Glauber dynamics of the Ising ferromagnet in a field on the breathing kagome lattice

Every site of the breathing kagome lattice (each site has 2 up-triangle bonds and 2 down-triangle bonds) has a spin + or −. A configuration's weight has a factor 5/3 per up-triangle bond with equal spins, 6/5 per down-triangle bond with equal spins and 2 per +. At rate 1 each site is redrawn given the rest. Bound the generator's least nonzero decay rate Δ, for all large periodic systems whose sides are multiples of 6 cells.

All bounds and ranges are rounded outwards (lower limits down, upper ones up). The percentage width comes from the printed bounds.

Dobrushin's bound. A one-site difference between two coupled copies heals at rate 1. It spreads to a neighbour no faster than its influence, the total variation by which it changes that neighbour's law. So Δ ≥ 1 − Σ influence. Throughout, outside neighbours are treated as independent, even if shared or adjacent, which only adds cases. A site's law, as one neighbour (the partner) changes, with one row for each value of its odds:
other neighbours | odds +:− without the partner | P(+) if the partner is +, − | influence (decimals rounded up)
up-triangle bond:
up-triangle +, down-triangle ++ | 24:5 | 8/9, 72/97 | 128/873
up-triangle +, down-triangle +− | 10:3 | 50/59, 2/3 | 32/177
up-triangle +, down-triangle −− | 125:54 | 625/787, 25/43 | 0.2128
up-triangle −, down-triangle ++ | 216:125 | 72/97, 648/1273 | 0.2333
up-triangle −, down-triangle +− | 6:5 | 2/3, 18/43 | 32/129
up-triangle −, down-triangle −− | 5:6 | 25/43, 1/3 | 32/129
down-triangle bond:
up-triangle ++, down-triangle + | 20:3 | 8/9, 50/59 | 22/531
up-triangle ++, down-triangle − | 125:27 | 50/59, 625/787 | 0.0534
up-triangle +−, down-triangle + | 12:5 | 72/97, 2/3 | 22/291
up-triangle +−, down-triangle − | 5:3 | 2/3, 25/43 | 11/129
up-triangle −−, down-triangle + | 108:125 | 648/1273, 18/43 | 0.0905
up-triangle −−, down-triangle − | 3:5 | 18/43, 1/3 | 11/129
With the largest influences rounded up, 1 − (2·32/129 + 2·0.0905) gives Δ ≥ 0.322.

Pairs. Minus the generator is a sum H of projectors hₓ = 1 − (conditional average over site x), which commute unless adjacent, so H² ≥ H + Σ{h,h′} over bonds. Also {h,h′} ≥ −c(h + h′), with c the two sites' maximal correlation given the rest. The largest distinct values:
bond | their odds without each other | joint weights | c²
up-triangle | 6:5, 6:5 | [[36,18], [18,25]] | 576²/(54·43·54·43) = 1024/16641
down-triangle | 108:125, 108:125 | [[11664,11250], [11250,15625]] | 0.00818
So the largest c on each bond equals the largest influence, and this gains nothing on Dobrushin.

The coefficient of h may depend on the other sites, which h leaves alone. An exact check shows {h,h′} + ah + a′h′ ≥ 0 with these a, listed by the site's odds without its partner, for partner +, −:
down-triangle bond: 20:3 → 0.05, 0.02; 125:27 → 0.07, 0.03; 108:125 → 0.15, 0.05; 12:5 → 0.1, 0.04; 5:3 → 0.12, 0.05; 3:5 → 0.15, 0.06
up-triangle bond: 24:5 → 0.24, 0.06; 125:54 → 0.26, 0.14; 216:125 → 0.31, 0.14; 10:3 → 0.24, 0.1; 6:5 → 0.33, 0.19; 5:6 → 0.34, 0.23
Over its bonds, a site's a add up, for example, to 0.02 + 0.07 + 2·0.24 = 0.57 amid up-triangle ++, down-triangle +−; 2·0.03 + 2·0.26 = 0.58 amid up-triangle ++, down-triangle −−; 2·0.1 + 0.06 + 0.31 = 0.57 amid up-triangle +−, down-triangle ++; 0.04 + 0.12 + 0.1 + 0.33 = 0.59 amid up-triangle +−, down-triangle +−; 2·0.05 + 0.14 + 0.34 = 0.58 amid up-triangle +−, down-triangle −−; 2·0.15 + 2·0.14 = 0.58 amid up-triangle −−, down-triangle ++; 0.05 + 0.15 + 2·0.19 = 0.58 amid up-triangle −−, down-triangle +−. The largest possible sum is 0.59, so Δ ≥ 0.41.

Clusters. A semidefinite program shares the products in H² among the bonds and the connected sets of k sites, so that each set's Σb{h,h′} + Σah is ≥ 0 for every boundary. Then Δ ≥ 1 − Σa, summed over the sets that contain a site.
k | shapes | boundary cases | Δ ≥ (each a constant) | Δ ≥ (each a depends on the neighbours) | unknowns in the latter | seconds
2 | 2 | 42 | 0.323 | 0.442 | 24 | 0.03
3 | 3 | 206 | 0.368 | 0.471 | 87 | 0.3
4 | 4 | 786 | 0.391 | 0.501 | 168 | 7
Without the positive products of non-neighbours, k = 4 gives 0.470.

Upper bound. Δ ≤ ⟨H²⟩/⟨H⟩ for any test function. Take Σεₓuₓ, with u = 1, −1 on +, − and ε of one sign. With dₓ = hₓuₓ, the ratio is 1 + 2Σ_bonds Re(ε*ε′)⟨dd′⟩/Σ_sites |ε|²⟨d²⟩. Each average lies between its extremes over all boundary conditions of a surrounding patch:
patch | ⟨d²⟩ | ⟨dd′⟩ up-triangle | ⟨dd′⟩ down-triangle | Δ ≤
7 sites (0.02 s) | 0.544 to 0.71 | −0.15 to −0.096 | −0.0464 to −0.0293 | 0.648
10 sites (0.02 s) | 0.552 to 0.677 | −0.14 to −0.098 | −0.0444 to −0.0297 | 0.623
14 sites (0.04 s) | 0.565 to 0.618 | −0.126 to −0.101 | −0.0403 to −0.0305 | 0.575
20 sites (1 s) | 0.569 to 0.598 | −0.113 to −0.104 | −0.0354 to −0.0316 | 0.547
Per cell, the last is 1 + (−6·0.104 − 6·0.0316)/(3·0.598). So 0.501 ≤ Δ ≤ 0.547, a width of 8.4% of the upper bound.